Two-electron density-matrix bounds for the oxyallyl radical anion (C₃H₄O⁻) with C1–C2 at 2.4 Å, (7e, 6o)

The model geometry is planar C2v, with these bond lengths in Å: C1–C2, C2–C3 1.44; C2–O 1.26; C1–H1, C3–H4 1.09; C1–H2, C3–H3 1.09. Angles: C3–C2–C1 113°, H1–C1–C2 120°, H2–C1–C2 122°. Dihedral: C3–C2–C1–H1 180°. From there C1–C2 is set to 2.4 Å, the pieces moving rigidly. H is the Coulomb Hamiltonian of 7 electrons in the 6 natural orbitals of a ²A″ CASSCF/6-31G solution, with 12 inner orbitals (12 a′) kept full. This finite model is defined by its integrals in double precision, and its lower bounds say nothing about the continuum.

Orbitals (Cs labels; main atomic weights):
1 (a″): π(C2–O); O 2p 73%, C2 2p 26%
2 (a″): π(C2–C3); C3 2p 69%, C2 2p 18%
3 (a′): σ(C1–C2); C1 2p 45%, C2 2p 22%, C1 2s 17%
4 (a″): C1 2pπ
5 (a′): σ*(C1–C2); C2 2p 35%, C1 2p 25%, C2 2s 13%
6 (a″): π*(C2–C3, C2–O); C2 2p 55%, C3 2p 29%

The determinant Φ with occupations |222100⟩ and unpaired spins up lies at −190.4874 hartree. E is H's lowest doublet eigenvalue, in millihartree (mEh) from there, and −E will be called the correlation energy. How closely does each positivity condition bound E, and what does it forbid?

Energy bounds are rounded outwards (lower ones down, upper ones up). The gaps and percentages that follow come from the printed numbers, and are rounded down where marked ≥.

⟨H⟩ is linear in the one- and two-electron density matrices (the moments), so its minimum under conditions that every state obeys is a lower bound, here certified in interval arithmetic. The minimizing moments are called the optimum. With annihilators a, occupations n = a†a and their total N, ⟨B†B⟩ ≥ 0 for any linear combination B of monomials aa (D), a†a† (Q) or a†a (G). For aaa (T1) or a†aa (T2), the three-electron terms cancel in ⟨B†B + BB†⟩ ≥ 0. With S_z = S = 1/2, the sum rules are ⟨X(N↑ − 4)⟩ = ⟨X(N↓ − 3)⟩ = ⟨XS₊⟩ = 0 for X = 1 or a†a. They fix 6 ↑↑, 12 ↑↓ and 3 ↓↓ electron pairs, and 1, 6 and 3 hole pairs. The 500 distinct moments fill blocks of these sizes.
operators | A′ | A″
D, Q, ΔS_z = 0 | 20 | 16
D, Q, ΔS_z = ±1 | 7 | 8
G, ΔS_z = 0 | 40 | 32
G, ΔS_z = ±1 | 20 | 16
T1, ΔS_z = ±1/2 | 46 | 44
T1, ΔS_z = ±3/2 | 12 | 8
T2, ΔS_z = ±1/2 | 150 | 156
T2, ΔS_z = ±3/2 | 46 | 44

H couples Φ by V = 152 mEh to a function with occupations |220120⟩ that lies Δ = 506 above it, so those two alone reach about Δ/2 − √(V² + Δ²/4) = −42. Full CI (108 ²A″ functions) gives a state Ψ with the leading weights |222100⟩ 0.855, |220120⟩ 0.068, |221110⟩ 0.040, |202102⟩ 0.024, |022102⟩ 0.0043, |211111⟩ 0.0025 and occupations 1.990, 1.941, 1.815, 1.001, 0.186, 0.069. Ψ proves E ≤ −78.8670 and is numerically exact, so a lower bound's gap to that is its own slack. Among cheaper upper bounds, CISD (45 functions) gives −74.3, CISDT (88 functions) gives −76.2 and CISDTQ (106 functions) gives −78.8670, with excitations counted by orbital occupations.

In the ladder, Pauli caps each spin orbital at one electron. An eigenvalue is the least value of a condition's mean square over B with coefficients of norm 1, and the last column has those below −10⁻⁵ of the next two conditions, at each optimum.
conditions | E ≥ | gap | gap over −E | seconds | eigenvalues
D | −2874 | 2795.133 | 3544% | 0.2 | Q −2.5, G −8.9
D+Pauli | −2079 | 2000.133 | 2536% | 0.2 | Q −1.0, G −4.7
DQ | −361 | 282.133 | 358% | 0.2 | G −0.99, T1 −0.47
DG | −101.3 | 22.433 | 28% | 0.4 | Q −0.073, T1 −0.055
DQG | −83.87 | 5.003 | 6.3% | 0.4 | T1 −0.012, T2 −0.021
DQG+T1 | −80.390 | 1.523 | 1.9% | 0.8 | T2 −0.0045
DQG+T2 | −78.9823 | 0.1153 | 0.15% | 4.0 | T1 −0.00003
DQG+T1+T2 | −78.9806 | 0.1136 | 0.14% | 5.1 | –

D alone lets orbital 1 [π(C2–O)] hold 3.29 electrons, and Pauli closes 28% of the D gap.

The D+Pauli optimum violates Q, for example on orbital 1 [π(C2–O)]. For B = a†₁↑a†₁↓, B†B = (1−n₁↑)(1−n₁↓) = 1 − n₁↑ − n₁↓ + n₁↑n₁↓ has the mean 0.005 in Ψ, but −0.959 in that optimum. In all, Q closes 86% of the D+Pauli gap. Imposing this inequality alone gives E ≥ −1760, or 19% of the gain from Q.

The DQ optimum violates G, for example on orbitals 3 [σ(C1–C2)], 4 [C1 2pπ] and 5 [σ*(C1–C2)]. Take B₁ = a†₅↑a₄↓ and B₂ = a†₃↑a₄↓.
rounded mean of | Ψ | DQ
B₁†B₁ = n₄↓(1−n₅↑) = n₄↓ − n₄↓n₅↑ | 0.001 | 0.139
B₂†B₂ = (1−n₃↑)n₄↓ = n₄↓ − n₃↑n₄↓ | 0.000 | 0.124
B₁†B₂ = −n₄↓a†₃↑a₅↑ | 0.000 | −0.339
In the last column the cross term's size exceeds the Cauchy–Schwarz limit √(0.139×0.124) = 0.131. For B = B₁ + B₂, ⟨B†B⟩ = 0.139 + 0.124 − 2×0.339 = −0.415, against 0.001 in Ψ. In all, G closes 98% of the DQ gap. Imposing this 2×2 block alone gives E ≥ −357, or 1.4% of the gain from G. All of G on these 3 orbitals gives E ≥ −301, or 22% of that gain.

The DG optimum violates Q, for example on orbitals 3 [σ(C1–C2)] and 5 [σ*(C1–C2)]. For B = a†₃↑a†₅↑, B†B = (1−n₃↑)(1−n₅↑) = 1 − n₃↑ − n₅↑ + n₃↑n₅↑ has the rounded mean 0.000 in Ψ, but −0.015 in that optimum. In all, Q closes 78% of the DG gap. Imposing this inequality alone gives E ≥ −100.1, or 6.9% of the gain from Q. All of Q on these 2 orbitals gives E ≥ −98.9, or 14% of that gain.

The DQG optimum violates T1, for example on orbitals 2 [π(C2–C3)] and 4 [C1 2pπ]. For B = a₄↓a₄↑a₂↓ (braces are anticommutators), {B†, B} = n₂↓n₄↑n₄↓ + (1−n₂↓)(1−n₄↑)(1−n₄↓) = 1 − n₂↓ − n₄↑ − n₄↓ + n₂↓n₄↑ + n₂↓n₄↓ + n₄↑n₄↓ has the rounded mean 0.000 in Ψ, but −0.007 in that optimum. In all, T1 closes 70% of the DQG gap. Imposing this inequality alone gives E ≥ −83.76, or 3.2% of the gain from T1. All of T1 on these 2 orbitals gives E ≥ −83.76, or 3.2% of that gain.

The DQG optimum violates T2, for example on orbitals 3 [σ(C1–C2)], 4 [C1 2pπ] and 5 [σ*(C1–C2)]. Take B₁ = a†₃↑a₅↓a₄↓ and B₂ = a†₅↑a₄↓a₃↓.
rounded mean of | Ψ | DQG
{B₁†, B₁} = (1−n₃↑)n₄↓n₅↓ + n₃↑(1−n₄↓)(1−n₅↓) = n₃↑ − n₃↑n₄↓ − n₃↑n₅↓ + n₄↓n₅↓ | 0.885 | 0.888
{B₂†, B₂} = n₃↓n₄↓(1−n₅↑) + (1−n₃↓)(1−n₄↓)n₅↑ | 0.072 | 0.065
{B₁†, B₂} = [n₄↓ + (1−n₄↓)]a†₅↑a†₅↓a₃↓a₃↑ = a†₅↑a†₅↓a₃↓a₃↑ | −0.249 | −0.251
In the last column the cross term's size exceeds the Cauchy–Schwarz limit √(0.888×0.065) = 0.240. For B = B₁ + 3B₂, ⟨B†B + BB†⟩ = 0.888 + 9×0.065 − 6×0.251 = −0.033, against 0.039 in Ψ. In all, T2 closes 98% of the DQG gap. Imposing this 2×2 block alone gives E ≥ −83.80, or 1.4% of the gain from T2. All of T2 on these 3 orbitals gives E ≥ −83.54, or 6.8% of that gain.

The DQG+T1 optimum violates T2, for example on orbitals 1 [π(C2–O)] and 3 [σ(C1–C2)]. For B = a†₁↓a₃↓a₁↑, {B†, B} = n₁↑(1−n₁↓)n₃↓ + (1−n₁↑)n₁↓(1−n₃↓) = n₁↓ − n₁↑n₁↓ + n₁↑n₃↓ − n₁↓n₃↓ has the mean 0.0005 in Ψ, but −0.0006 in that optimum. In all, T2 closes 93% of the DQG+T1 gap. Imposing this inequality alone gives E ≥ −80.386, or 0.3% of the gain from T2. All of T2 on these 2 orbitals gives E ≥ −80.385, or 0.4% of that gain.

The optima's moments, here and above, are uncertified. In this selection, n with no arrow counts both spins, and S is an orbital's spin.
rounded mean of | Ψ | DQG+T1+T2 | DQG+T1 | DQG | DQ
n₁ | 1.990 | 1.989 | 1.988 | 1.982 | 1.803
n₂ | 1.941 | 1.940 | 1.934 | 1.919 | 1.455
n₃ | 1.815 | 1.814 | 1.811 | 1.809 | 1.290
n₄ | 1.001 | 1.001 | 1.003 | 1.011 | 1.013
n₅ | 0.186 | 0.186 | 0.191 | 0.202 | 0.800
n₆ | 0.069 | 0.069 | 0.072 | 0.076 | 0.638
a†₅↑a†₅↓a₃↓a₃↑ | −0.249 | −0.249 | −0.249 | −0.251 | −0.155
a†₆↑a†₆↓a₂↓a₂↑ | −0.160 | −0.160 | −0.161 | −0.163 | −0.099
a†₆↑a†₆↓a₁↓a₁↑ | −0.068 | −0.069 | −0.072 | −0.083 | −0.059
S₄·S₅ | −0.020 | −0.020 | −0.021 | −0.018 | −0.297
S₃·S₄ | −0.020 | −0.020 | −0.020 | −0.023 | −0.176

So −78.9806 ≤ E ≤ −78.8670. CISD provably holds at least 74.3/83.87 ≥ 88.5% of the correlation energy by DQG, and 74.3/78.9806 ≥ 94.0% by DQG+T1+T2.